A lower bound from overlapping impurity models for an acyclic C₁₂H₁₄ non-Kekulé diradical in the Hubbard model

The molecule is C₁₂H₁₄, with the SMILES [CH2]C(=C)C=CC=C([CH2])C=CC=C. Its 12 carbons, numbered in that order, have one π orbital each, and the 11 bonds are 1–2–3, 4–5–6–7–8, 9–10–11–12, 2–4 and 7–9. The Hamiltonian is H = −t Σ hᵢⱼ + U Σ nᵢ↑nᵢ↓, where hᵢⱼ = Σσ (c†ᵢσ cⱼσ + h.c.) hops along a bond. Here t = 1 and U = 4, so energies are in units of t.

We bound E₀, the lowest energy of this finite lattice model with 12 π electrons, by writing H as small impurity models plus free electrons.

Bounds are rounded outwards (lower ones down, upper ones up). Gaps and their percentages come from the printed numbers.

The Hückel levels are ±2.056, ±1.833, ±1.478, ±1, ±0.475 and 0 (twice), so 12 free electrons leave an open shell, with two in the two orbitals at 0. The best determinant found, with Sᶻ = 1, gives −5.123 and a Lanczos vector of spin 1 over 853,776 determinants gives E₀ ≤ −6.240. The difference, 1.117, serves as the correlation energy.

Let P be the spin-summed density matrix of free electrons at a temperature τ. For τ = 1, the best of seven tried for single atoms, the chemical potential is 0.00 and the occupations, each rounded from its full value, are 1.77, 1.72, 1.63, 1.46, 1.23, 1.00 (×2), 0.77, 0.54, 0.37, 0.28 and 0.23. In P, atom i is tied to just one other orbital, its bath fᵢ ∝ Σ Pᵢⱼcⱼ over j ≠ i. Since 4n↑n↓ = 2(n − 1)² + 2(n − 1), we take from H, for each atom, the two-orbital piece 2(nᵢ − 1)² − vΣσ(c†ᵢσfᵢσ + h.c.), with fᵢ normalized. What remains has no interaction, and the lowest energies of all the parts add up to a lower bound, although the fᵢ overlap. A piece's lowest energy is 1 − √(1 + 4v²). Below, fᵢ is row i of 100P, rounded and without its smallest entries, for the first of the equivalent atoms; v is tuned; and the slack is the piece's mean in the symmetry-averaged trial state less its bound.

atoms | fᵢ ∝ | v | energy ≥ | slack
1, 3 | 41c₂ − 3c₅ | 0.36 | −0.2323 | 0.102
2 | 41c₁ + 41c₃ + 38c₄ − 3c₆ | 0.94 | −1.1295 | 0.156
4 | 41c₅ + 38c₂ − 3c₇ | 0.52 | −0.4428 | 0.150
5 | 41c₄ + 41c₆ − 3c₁ − 3c₃ − 3c₈ − 3c₉ | 0.67 | −0.6721 | 0.111
6 | 41c₅ + 38c₇ − 3c₂ − 3c₁₀ | 0.52 | −0.4428 | 0.146
7 | 41c₈ + 38c₆ + 38c₉ − 3c₄ − 2c₁₁ | 0.84 | −0.9551 | 0.163
8 | 41c₇ − 3c₅ − 3c₁₀ | 0.36 | −0.2323 | 0.082
9 | 41c₁₀ + 38c₇ − 3c₅ − 3c₁₂ | 0.52 | −0.4428 | 0.117
10 | 41c₉ + 40c₁₁ − 3c₆ − 3c₈ | 0.64 | −0.6244 | 0.127
11 | 43c₁₂ + 40c₁₀ − 2c₇ | 0.65 | −0.6402 | 0.098
12 | 43c₁₁ − 3c₉ | 0.46 | −0.3589 | 0.044

The 12 pieces add up to at least −6.4055. H's one-body matrix less theirs has eigenvalues e = ±0.4127, ±0.2339, ±0.1036, ±0.0144, ±0.0017 and 0 (twice), and the remainder is Σ e(n − 1) over those orbitals. With 12 electrons Σ e(n − 1) is at least −1.533, so E₀ ≥ −1.533 − 6.4055 = −7.9385. The 12 pieces' slacks add up to 1.398, which is 82% of the 1.6985 between this and the upper bound.

With P unrounded, τ sets how far the baths reach. A piece can also be a bond with its baths (orthogonalized to it and each other), any one-body terms and tuned shares of U. Each bound is found and verified in about 0.4 s for atoms and 1.8 s for bonds, and gaps are shares of the correlation energy.

τ | neighbours' share of Σ Pᵢⱼ², i ≠ j | E₀ ≥ from 12 atoms | gap | E₀ ≥ from 11 bonds | gap
0.1 | 90% | −9.027 | 250% | −7.349 | 99%
0.2 | 92% | −8.772 | 227% | −7.292 | 94%
0.3 | 95% | −8.488 | 201% | −7.188 | 85%
0.5 | 98% | −8.143 | 170% | −6.939 | 63%
0.7 | 99% | −8.002 | 158% | −6.763 | 47%
1 | 99.6% | −7.946 | 153% | −6.670 | 38%
2 | >99.9% | −7.960 | 154% | −6.760 | 47%

At τ = 1, the 12 connected triples with their baths (up to six orbitals, 48 s) give E₀ ≥ −6.447, a gap of 19%. Without baths, the bounds and gaps are −13.686 (667%) for atoms, −10.756 (404%) for bonds, −7.877 (147%) for triples and −6.786 (49%) for connected sets of four. At best, −6.447 ≤ E₀ ≤ −6.240. At other U, the best of those temperatures give:

U | best determinant | E₀ ≤ | τ | E₀ ≥ from atoms | gap | τ | E₀ ≥ from bonds | gap
0.5 | −12.304 | −12.357 | 0.1 | −12.651 | 555% | 0.1 | −12.440 | 157%
1 | −10.943 | −11.148 | 0.2 | −11.766 | 301% | 0.5 | −11.343 | 95%
2 | −8.402 | −9.087 | 0.5 | −10.290 | 176% | 0.7 | −9.413 | 48%
8 | −2.702 | −3.579 | 2 | −5.034 | 166% | 2 | −3.925 | 39%